The best shape of cluster for the Hubbard model on the diamond-decorated square lattice at n = 9/10

Spin-½ electrons move on an infinite two-dimensional lattice with sites A, B, C, D and E in each cell. Each cell's bonds, with the far end's cell offset in brackets, are A–B, A–C, A–D, A–E, B–A(1,0), C–A(1,0), D–A(0,1), E–A(0,1). Coordination numbers are 8 for A, and 2 for B, C, D and E.

  H = −Σ_bonds t T_ij + Σ_sites U d_i,

with T_ij = Σ_σ (c†_iσ c_jσ + h.c.), n_i = n_i↑ + n_i↓ and d_i = n_i↑ n_i↓. Here t = 1 and U = 3. There are n = 9/10 electrons per site, or 9/2 per cell, and e is the ground-state energy per site.

Which of these clusters of six sites gives the highest lower bound on e? Sites are named by position, so B10 is site B of cell (1,0).
  (a) A01 B01 A10 D10 A11 B11
  (b) A00 B00 D00 A01 B01 A10
  (c) A00 B00 C00 D00 A01 B01
  (d) A01 B01 D10 E10 A11 B11
  (e) B01 C01 D10 E10 A11 B11
  (f) A00 B00 C00 D00 A01 A10
  (g) A00 B00 C00 D00 A10 D10
  (h) A00 B00 C00 D00 E00 A01

Bounds are rounded outwards (lower ones down, upper ones up). Gaps come from the printed numbers.

Averaging a ground state over the lattice's symmetries keeps its energy and gives equivalent terms equal means. The equivalent sites are B ~ C ~ D ~ E. So if a cluster operator h has the same total coefficient, for each type of term, as one cell of H − μ Σ n_i, then 5e − 4.5μ = ⟨h⟩, which is at least the lowest level λ of h over all sectors of particle number and Sᶻ. Each bound has its own best μ, and a cluster's means refer to a mixture of the lowest states of h with the right density. A cell has eight bonds, so with the sites numbered as listed, equal weights are:
cluster | bonds | shape | weight of a bond | of a site (A, B)
(a) | 12 25 34 45 56 | tree | 8/5 | 1/3, 4/3
(b) | 12 13 26 34 45 | path | 8/5 | 1/3, 4/3
(c) | 12 13 14 45 56 | tree | 8/5 | 1/2, 1
(d) | 12 25 35 45 56 | tree | 8/5 | 1/2, 1
(e) | 15 25 35 45 56 | star | 8/5 | 1, 4/5
(f) | 12 13 14 26 36 45 | 4-ring, two dangling sites | 4/3 | 1/3, 4/3
(g) | 12 13 14 25 35 56 | 4-ring, two dangling sites | 4/3 | 1/2, 1
(h) | 12 13 14 15 46 56 | 4-ring, two dangling sites | 4/3 | 1/2, 1

Upper bounds come from trial states. Uncorrelated sites, filled at random so as to minimize just the on-site terms, have energy 0. A Hartree–Fock state in a doubled cell (local spins up to 0.40, a net spin of 0.16 per site, densities that differ by up to 0.15 on equivalent sites) gives e ≤ −0.7663. Separate strips holding 7/8 of the bonds, in matrix-product states of bond dimension 50, give e ≤ −0.7143. A gap is the distance from a lower bound to −0.7663, relative to the energy 0.7663 gained over the uncorrelated sites.

Each bound is at its best μ. N lists the particle numbers in one optimal mixture, with uncertified probabilities.
cluster | equal weights | optimized weights | gap | N | seconds
(a) | −1.6726 | −1.4418 | 88% | 5 (0.43), 6 (0.57) | 0.6
(b) | −1.6966 | −1.5991 | 109% | 5 (0.31), 6 (0.69) | 0.6
(c) | −1.5468 | −1.4468 | 89% | 5 (0.51), 6 (0.49) | 0.6
(d) | −1.4550 | −1.2690 | 66% | 5 (0.54), 6 (0.46) | 0.5
(e) | −1.1500 | −1.1500 | 50% | 5 (0.61), 6 (0.39) | 0.3
(f) | −1.3400 | −1.2134 | 58% | 4 (0.06), 5 (0.49), 6 (0.45) | 0.6
(g) | −1.3142 | −1.2000 | 57% | 5 (0.61), 6 (0.39) | 0.3
(h) | −1.2694 | −1.1865 | 55% | 4 (0.15), 5 (0.25), 6 (0.60) | 0.4

Cluster (e) is best either way. More bonds do not settle it: (f) has 6, against 5 in (e). Reweighting helps (a) most, by 0.2308.

The weights of (b), at μ = 0.76, round to
  h = −2.06 T_12 − 2.51 T_13 − 0.96 T_26 − 1.9 T_34 − 0.57 T_45 + 1.9 d_1 + 0.91 d_4 + 0.19 d_6 + 4.55 d_2 + 6.83 d_3 + 0.62 d_5 − 0.66 n_1 − 0.22 n_4 + 0.12 n_6 − 1.18 n_2 − 1.84 n_3 − 0.02 n_5.
With 0, 1, 2, … electrons the lowest levels are about 0.00, −4.80, −8.62, −10.20, −11.29, −11.418, −11.414, −10.85, −10.09, −8.09, −5.01, 0.43, 7.40. The proved minimum gives e ≥ [−11.4179 + 0.76 × 4.5]/5 ≥ −1.5996. A separate certificate, not shown, has less rounded coefficients, and its own minimum over all particle numbers gives −1.5991.

The weights of (h), at μ = 0.68, round to
  h = −1.48(T_12 + T_13)/2 − 3.96(T_14 + T_15)/2 − 2.56(T_46 + T_56)/2 + 2.52 d_1 + 0.48 d_6 + 2.02(d_2 + d_3)/2 + 9.98(d_4 + d_5)/2 − 0.75 n_1 + 0.07 n_6 − 0.55(n_2 + n_3)/2 − 2.17(n_4 + n_5)/2.
The levels are about 0.00, −4.26, −7.82, −8.48, −8.991, −8.992, −8.992, −8.46, −7.41, −6.17, −3.61, 1.91, 8.20. The proved minimum gives e ≥ [−8.9925 + 0.68 × 4.5]/5 = −1.1865.

For (e) the weights, at μ = 0.51, round to
  h = −8(T_15 + T_25 + T_35 + T_45 + T_56)/5 + 3 d_5 + 12(d_1 + d_2 + d_3 + d_4 + d_6)/5 − 0.51 n_5 − 2.04(n_1 + n_2 + n_3 + n_4 + n_6)/5.
The levels are about 0.00, −4.04, −7.36, −7.59, −7.84, −8.046, −8.043, −6.43, −4.64, −2.80, −0.98, 4.07, 9.90. The proved minimum gives e ≥ [−8.0459 + 0.51 × 4.5]/5 ≥ −1.1502. A separate certificate with less rounded coefficients gives −1.1500.

The gap 0.3837 of (e) splits among the terms of H by the difference of their uncertified means:
term | coefficient per site | mean in the bound | in the best trial state | part of the gap
T_ij | −1.6 | 0.863 | 0.637 | 0.362
d_i on A | 0.6 | 0.185 | 0.190 | 0.003
d_i on B, C, D and E | 2.4 | 0.050 | 0.058 | 0.019

Two shapes can share H, each adding its own λ. Pairing (e) with (h) gives −1.1499, and pairing it with (a), (b), (c), (d), (f) or (g) gains nothing at this precision.

Result: −1.1499 ≤ e ≤ −0.7663, a gap of 50%. The lower bound comes from pairing (e) with (h), by a separate certificate that is not shown.

With U tripled, the optimized bounds become (a) −0.9939, (b) −1.0730, (c) −0.9968, (d) −0.8941, (e) −0.8329, (f) −0.8469, (g) −0.8344 and (h) −0.8116, so now (h) is best.